Is Seidl's plan optimal for four electrons with a softened Coulomb repulsion?

On a continuous line, the unit cells from x = 0 to 8 have constant densities ρ = A 0.75, B 0.3, C 0.25, D 0.6, E 0.9, F 0.65, G 0.25, H 0.3. Pairs at distance d repel with w = 1/√(d² + 6.25). V is the least mean repulsion of any plan, a joint distribution of the 4 positions with density ρ.

Bounds on V are rounded outwards (lower ones down, upper ones up), and percentages come from the printed numbers. Numbers after “at least” are rounded down, and those after “within” up, as is the constant κ.

With ∫xρ = 15.05 and ∫x²ρ ≈ 75.433, the mean d² of a pair is at most (2/3)(75.433 − 226.503/4) ≈ 12.54, which would need a fixed centre of mass. As w is falling and convex in d², V ≥ 1.384.

The running totals of ρ are 0.75, 1.05, 1.3, 1.9, 2.8, 3.45, 3.7, 4. Seidl's plan puts particles where they reach t, t + 1, t + 2 and t + 3, for t uniform in (0, 1), moving linearly through
t | positions | repulsion, at the unrounded positions
0 | 0, 1.83, 4.11, 5.31 | 1.591
0.05 | 0.07, 2, 4.17, 5.38 | 1.594
0.3 | 0.4, 3, 4.44, 5.77 | 1.624
0.45 | 0.6, 3.25, 4.61, 6 | 1.624
0.7 | 0.93, 3.67, 4.89, 7 | 1.541
0.75 | 1, 3.75, 4.94, 7.17 | 1.530
0.8 | 1.17, 3.83, 5, 7.33 | 1.530
0.9 | 1.5, 4, 5.15, 7.67 | 1.530
1 | 1.83, 4.11, 5.31, 8 | 1.529
Integrating over t gives V ≤ 1.580027. The plan would be optimal if w were convex in d, but w is concave below d ≈ 1.77. The tangent at d = 3.19 stays under w down to 0, and using it on that stretch makes w convex and gives V ≥ 1.548621. The two differ because neighbours come within 1.16.

A plan on cell centres becomes a continuous one, with the same distances, when all particles slide together across their cells. This one gives V ≤ 1.588:
probability | cells | d | repulsion, rounded
0.2 | ACEF | 2, 4, 5, 2, 3, 1 | 0.3123 + 0.2120 + 0.1789 + 0.3123 + 0.2561 + 0.3714 = 1.6430
0.05 | ACFF | 2, 5, 5, 3, 3, 0 | 0.3123 + 0.1789 + 0.1789 + 0.2561 + 0.2561 + 0.4000 = 1.5823
0.25 | ADEG | 3, 4, 6, 1, 3, 2 | 0.2561 + 0.2120 + 0.1538 + 0.3714 + 0.2561 + 0.3123 = 1.5617
0.1 | ADEH | 3, 4, 7, 1, 4, 3 | 0.2561 + 0.2120 + 0.1345 + 0.3714 + 0.2120 + 0.2561 = 1.4421
0.15 | ADFF | 3, 5, 5, 2, 2, 0 | 0.2561 + 0.1789 + 0.1789 + 0.3123 + 0.3123 + 0.4000 = 1.6385
0.05 | BBEF | 0, 3, 4, 3, 4, 1 | 0.4000 + 0.2561 + 0.2120 + 0.2561 + 0.2120 + 0.3714 = 1.7076
0.1 | BDEH | 2, 3, 6, 1, 4, 3 | 0.3123 + 0.2561 + 0.1538 + 0.3714 + 0.2120 + 0.2561 = 1.5617
0.1 | BEEH | 3, 3, 6, 0, 3, 3 | 0.2561 + 0.2561 + 0.1538 + 0.4000 + 0.2561 + 0.2561 = 1.5782

For a lower bound, take any plan and round each coordinate up or down at random, independently and without bias, to a mesh of spacing h. That adds a variance of h²/6 on average, so if w″ ≤ κ the repulsion rises by at most κh²/6 for each pair, or κh² in all. Here w″ peaks at d² = 9.375, and κ = 0.013 suffices. Whatever the plan, each cell's weight goes equally to its ends, giving node occupations m. So for any potential u on the nodes, the rounded plan costs at least the mesh bound, Σmu + min(repulsion − Σu), minimized over all their configurations. For h = 1, with an optimal u rounded:
x = 0, 1, 2, 3, 4, 5, 6, 7, 8: m = 0.375, 0.525, 0.275, 0.425, 0.75, 0.775, 0.45, 0.275, 0.15; u = 0.05, 0.165, 0.285, 0.342, 0.376, 0.347, 0.237, 0.107, 0
Rounded down, Σmu is 1.0161 and the minimum is 0.5520, with particles at 1, 3, 5 and 6.

Finer meshes, with upper bounds from sliding plans across cells of side h (the best of which stands for V in gap/V), give
h | nodes | mesh bound | κh², rounded up | V ≥ | V ≤ | gap/V | time
1 | 9 | 1.568 | 0.013 | 1.555 | 1.588 | 2.1% | 0.02 s
1/2 | 17 | 1.5738 | 0.0033 | 1.5705 | 1.5785 | 0.51% | 0.02 s
1/4 | 33 | 1.57518 | 0.00082 | 1.57436 | 1.57631 | 0.12% | 0.1 s
1/8 | 65 | 1.57551 | 0.00021 | 1.57530 | 1.57581 | 0.032% | 0.7 s
1/16 | 129 | 1.575610 | 0.000051 | 1.575559 | 1.575684 | 0.0079% | 9 s

In the finest mesh plan, particles can coincide, and the centre of mass has variance 0.17, against 0.31 in Seidl's. A particle's mean distance to its nearest neighbour, by its cell, is (uncertified)
cell | A | B | C | D | E | F | G | H
Seidl's plan | 2.49 | 2.42 | 1.79 | 1.28 | 1.27 | 1.25 | 1.75 | 2.42
mesh plan | 2.65 | 1.75 | 2.22 | 1.11 | 0.81 | 0.62 | 2.08 | 2.93

The best of these bounds are 1.575559 ≤ V ≤ 1.575684, so Seidl's plan is too high by at least 0.27%. Changing the range in w = 1/√(d² + s), and taking the better of the mesh h = 1/8 and the bounds from Seidl's plan:
s | V ≥ | V ≤ | Seidl's plan | which is
1 | 2.18758 | 2.18798 | 2.18798 | within 0.019%, but not proved optimal
2.25 | 1.96078 | 1.96174 | 1.96174 | within 0.049%, but not proved optimal
16 | 1.18563 | 1.18583 | 1.19257 | too high by at least 0.56%
56.25 | 0.73072 | 0.73078 | 0.73377 | too high by at least 0.40%